A waveguide of width 4 with three bulges

x | 0 | 4 | 5 | 11 | 17 | 21 | 24 | 27 | 29
ceiling | 4 | 5 | 4 | 4 | 5 | 4 | 7 | 8 | 4
floor | 0 | 0 | 0 | 0 | 0 | 0 | 0 | 0 | 0

Two hard walls run straight between these heights, and level beyond them. Bound the eigenvalues λₙ of −∇² below the continuum.

Bounds are rounded outwards (lower ones down, upper ones up), and all levels with the potential V are rounded down. Gaps and percentages come from the printed numbers.

The continuum's edge is π²/16 = 0.6168503. A cross-section of width w costs at least V = π²/w², so the lowest level of −f″ + Vf is a lower bound. Trial states f(x) times the local transverse ground state instead see W = V + (π²(a² + ab + b²)/3 + (a − b)²/4)/w², where a and b are the floor's and ceiling's slopes. So every level of −f″ + Wf is an upper bound (Born–Huang).

x | w | a, b | Ww²
0 to 4 | 4 to 5 | 0, 1/4 | 49π²/48 + 1/64 = 10.09
4 to 5 | 5 to 4 | 0, −1 | 4π²/3 + 1/4 = 13.41
5 to 11 | 4 | 0, 0 | π² = 9.870
11 to 17 | 4 to 5 | 0, 1/6 | 109π²/108 + 1/144 = 9.968
17 to 21 | 5 to 4 | 0, −1/4 | 49π²/48 + 1/64 = 10.09
21 to 24 | 4 to 7 | 0, 1 | 4π²/3 + 1/4 = 13.41
24 to 27 | 7 to 8 | 0, 1/3 | 28π²/27 + 1/36 = 10.26
27 to 29 | 8 to 4 | 0, −2 | 7π²/3 + 1 = 24.03

At the energy edge − κ², the solution that decays on the left starts with f′/f = κ. By Sturm, a level lies lower exactly if f has a node or ends with f′/f < −κ. In unit steps, integrate with each step's least V at κ = 0.59, and with its largest W at κ = 0.44. The integration carries unrounded values.

to x | w there | least V | f′/f | largest W | f′/f
1 | 17/4 | 0.546 | 0.548 | 0.631 | 0.449
2 | 9/2 | 0.487 | 0.498 | 0.559 | 0.405
3 | 19/4 | 0.437 | 0.447 | 0.498 | 0.343
4 | 5 | 0.395 | 0.397 | 0.447 | 0.273
5 | 4 | 0.395 | 0.375 | 0.838 | 0.515
6 | 4 | 0.617 | 0.514 | 0.617 | 0.470
7 | 4 | 0.617 | 0.566 | 0.617 | 0.452
8 | 4 | 0.617 | 0.582 | 0.617 | 0.445
9 | 4 | 0.617 | 0.588 | 0.617 | 0.442
10 | 4 | 0.617 | 0.589 | 0.617 | 0.441
11 | 4 | 0.617 | 0.590 | 0.617 | 0.440
12 | 25/6 | 0.568 | 0.561 | 0.623 | 0.444
13 | 13/3 | 0.526 | 0.526 | 0.574 | 0.413
14 | 9/2 | 0.487 | 0.490 | 0.531 | 0.370
15 | 14/3 | 0.453 | 0.454 | 0.492 | 0.321
16 | 29/6 | 0.422 | 0.419 | 0.458 | 0.270
17 | 5 | 0.395 | 0.385 | 0.427 | 0.215
18 | 19/4 | 0.395 | 0.370 | 0.447 | 0.197
19 | 9/2 | 0.437 | 0.392 | 0.498 | 0.227
20 | 17/4 | 0.487 | 0.436 | 0.559 | 0.293
21 | 4 | 0.546 | 0.494 | 0.631 | 0.382
22 | 5 | 0.395 | 0.417 | 0.838 | 0.559
23 | 6 | 0.274 | 0.298 | 0.536 | 0.434
24 | 7 | 0.201 | 0.176 | 0.372 | 0.265
25 | 22/3 | 0.184 | 0.075 | 0.209 | 0.027
26 | 23/3 | 0.168 | −0.028 | 0.191 | −0.219
27 | 8 | 0.154 | −0.151 | 0.175 | −0.644
28 | 6 | 0.154 | −0.321 | 0.667 | −1.035
29 | 4 | 0.274 | −0.464 | 1.502 | −1.009

The first ends above −0.59 with no node, so no level is below 0.2687. The second ends below −0.44, so λ₁ ≤ 0.4233. These and finer steps give these levels, where with V only the first is a bound:

step | levels with V | with W
1 | 0.2739, 0.4731, 0.5340, 0.5486 | 0.4212, 0.5419, 0.61262
1/4 | 0.2927, 0.4945, 0.5539, 0.5733 | 0.3835, 0.5248, 0.5940
1/32 | 0.2991, 0.5006, 0.5601, 0.5819 | 0.3744, 0.5200, 0.5879

Cutting off a lead 1.5 widths down with a Robin wall of coefficient κ leaves a tail that costs at least its threshold minus κ². So λₙ is at least the smaller of that and the cut region's n-th level, which finite elements bound by Lehmann–Goerisch. The same functions, with tails that decay at the rate κ, give upper bounds. Binding is the edge minus the upper bound.

n | κ | lower | upper | binding/edge | gap/binding
1 | 0.5178 | 0.348666 | 0.348668 | 43.5% | 0.00075%
2 | 0.3219 | 0.513186 | 0.513189 | 16.8% | 0.0029%
3 | 0.2046 | 0.574934 | 0.574942 | 6.79% | 0.019%

Neumann cuts at x = 0 and 29 leave level 4 at or above 0.6199, so exactly three levels lie below the edge. Of the binding energies of the first three, in steps of 1/32, V gives 118%, 112% and 135%, and W gives 90%, 93% and 69%. The stepped V also has one spurious level.